One electron in CH₃⁸⁺, with neighbouring nuclei 0.5 bohr apart

Nuclei of charges 6, 1, 1 and 1 are fixed with the last three 0.5 bohr from the first, along perpendicular axes. In atomic units and in the continuum, an electron has h = −∇²/2 − Σ Zₖ/rₖ. Bound its lowest level E.

Final and intermediate bounds are rounded outwards (lower ones down, upper ones up), with their coefficients rounded in the safe direction and distances between nuclei down. Gaps come from the printed bounds.

1. The united atom. With kinetic shares 2/3, 1/9, 1/9, 1/9, h is an average of atoms of charge 9, so E ≥ −9²/2 = −40.5.

2. One function on each nucleus. With K = (κ² − ∇²)/2, each 1/rₖ is K/κ on e^(−κrₖ) and at most K/(2κ) on its K-orthogonal complement (Coulomb Sturmians). In K's inner product their normalized overlap is S = (1 + κd)e^(−κd) at distance d. So h's nth level is at least −κ²/2 if Σ Zₖ + λₙ ≤ 2κ, where λₙ is the nth largest eigenvalue of SₖₗZₗ.
At κ = 7.56, S is at most 0.1091 (d = 0.5) and 0.0303 (d = 0.5√2), and λ₁ is at most the largest row sum with the weights 1, 0.13, 0.13, 0.13:
nucleus 1: 6 + 0.39·0.1091 ≤ 6.043
nuclei 2, 3 and 4: 1 + (6·0.1091 + 0.26·0.0303)/0.13 ≤ 6.096
As 9 + 6.096 ≤ 2·7.56, E ≥ −7.56²/2 ≥ −28.58.

3. A ball around each nucleus. For any vector field F, −∇² ≥ div F − F². Take F outward, of size Z(1 − x²) with x = r/a, in disjoint balls of radius a, and zero outside. In a ball that leaves the potential −W, with W ≤ Z²(1 − x²)²/2 + 2Zx/a + Σ Zₖ/(dₖ − ax), summed over the other nuclei at distances dₖ. That sum is convex, so it lies below its chord. The resulting quartic is convex for x ≥ 0.6, and below that x² − x⁴/2 ≥ 0.82x². Outside the balls the attraction is harmonic, so it peaks on a surface, where it's below W. Hence E ≥ −max W.
Nucleus 1, a = 0.325: the chord runs from 3/0.5 = 6 to 3/0.175 ≤ 17.15, so
W ≤ 24 + 48.08x − 36x² + 18x⁴ ≤ max(24 + 0.6·48.08 − 0.36·29.52, 54.08) = 54.08.
Nuclei 2, 3 and 4, a = 0.175: the chord runs from 6/0.5 + 2/0.7071 ≤ 14.83 to 6/0.325 + 2/0.5321 ≤ 22.23, so
W ≤ 15.33 + 18.83x − x² + x⁴/2 ≤ max(15.33 + 0.6·18.83 − 0.36·0.82, 33.66) = 33.66.
So E ≥ −54.08.

4. A trial state. Put e^(−s) at nucleus 1, with s = 6r. Its kinetic energy is (1/2)·6², and its potential is 6·v(s), with v = 1/s − (1/s + 1)e^(−2s).
Charge 6 at the centre: v = 1.
Charge 3 at distance 0.5: s = 3 and v ≥ 0.33002.
So E ≤ (1/2)·6² − 6·(6 + 3·0.33002) ≤ −23.94.

Result: −28.58 ≤ E ≤ −23.94. Relative to the trial state's total binding, 23.94, the gaps are 69.2% (united atom), 19.4% (Sturmians) and 126% (balls). The nuclei repel by 18/0.5 + 3/(0.5√2) ≥ 40.24, so the total is at least 11.66, above the −18 of separated nuclei.

Second case. Nuclei of charges 6, 1, 1 and 1 are fixed with the last three 0.8 bohr from the first, along perpendicular axes.

1. The united atom. As in the last case.

2. One function on each nucleus.
At κ = 7.51, S is at most 0.0173 (d = 0.8) and 0.0020 (d = 0.8√2), and λ₁ is at most the largest row sum with the weights 1, 0.021, 0.021, 0.021:
nucleus 1: 6 + 0.063·0.0173 ≤ 6.002
nuclei 2, 3 and 4: 1 + (6·0.0173 + 0.042·0.0020)/0.021 ≤ 5.947
As 9 + 6.002 ≤ 2·7.51, E ≥ −7.51²/2 ≥ −28.21.

3. A ball around each nucleus.
Nucleus 1, a = 0.52: the chord runs from 3/0.8 = 3.75 to 3/0.28 ≤ 10.72, so
W ≤ 21.75 + 30.05x − 36x² + 18x⁴ ≤ max(21.75 + 30.05²/(4·29.52), 33.8) = 33.8.
Nuclei 2, 3 and 4, a = 0.28: the chord runs from 6/0.8 + 2/1.131 ≤ 9.269 to 6/0.52 + 2/0.851 ≤ 13.89, so
W ≤ 9.769 + 11.77x − x² + x⁴/2 ≤ max(9.769 + 0.6·11.77 − 0.36·0.82, 21.039) ≤ 21.04.
So E ≥ −33.8.

4. A trial state. Put e^(−s) at nucleus 1, with s = 6r. Its kinetic energy is (1/2)·6², and its potential is 6·v(s), with v = 1/s − (1/s + 1)e^(−2s).
Charge 6 at the centre: v = 1.
Charge 3 at distance 0.8: s = 4.8 and v ≥ 0.20825.
So E ≤ (1/2)·6² − 6·(6 + 3·0.20825) ≤ −21.74.

Result: −28.21 ≤ E ≤ −21.74. Relative to the trial state's total binding, 21.74, the gaps are 86.3% (united atom), 29.8% (Sturmians) and 55.5% (balls). The nuclei repel by 18/0.8 + 3/(0.8√2) ≥ 25.15, so the total is at least −3.06, above the −18 of separated nuclei.

Third case. Nuclei of charges 6, 1, 1 and 1 are fixed with the last three 1.2 bohr from the first, along perpendicular axes.

1. The united atom. As in the last case.

2. A ball around each nucleus.
Nucleus 1, a = 0.78: the chord runs from 3/1.2 = 2.5 to 3/0.42 ≤ 7.143, so
W ≤ 20.5 + 20.03x − 36x² + 18x⁴ ≤ max(20.5 + 20.03²/(4·29.52), 22.53) ≤ 23.90.
Nuclei 2, 3 and 4, a = 0.42: the chord runs from 6/1.2 + 2/1.697 ≤ 6.179 to 6/0.78 + 2/1.277 ≤ 9.259, so
W ≤ 6.679 + 7.842x − x² + x⁴/2 ≤ max(6.679 + 0.6·7.842 − 0.36·0.82, 14.021) ≤ 14.03.
So E ≥ −23.9.

3. A trial state. Put e^(−s) at nucleus 1, with s = 6r. Its kinetic energy is (1/2)·6², and its potential is 6·v(s), with v = 1/s − (1/s + 1)e^(−2s).
Charge 6 at the centre: v = 1.
Charge 3 at distance 1.2: s = 7.2 and v ≥ 0.13888.
So E ≤ (1/2)·6² − 6·(6 + 3·0.13888) ≤ −20.49.

Result: −23.9 ≤ E ≤ −20.49. Relative to the trial state's total binding, 20.49, the gaps are 97.7% (united atom) and 16.6% (balls). The nuclei repel by 18/1.2 + 3/(1.2√2) ≥ 16.76, so the total is at least −7.14, above the −18 of separated nuclei.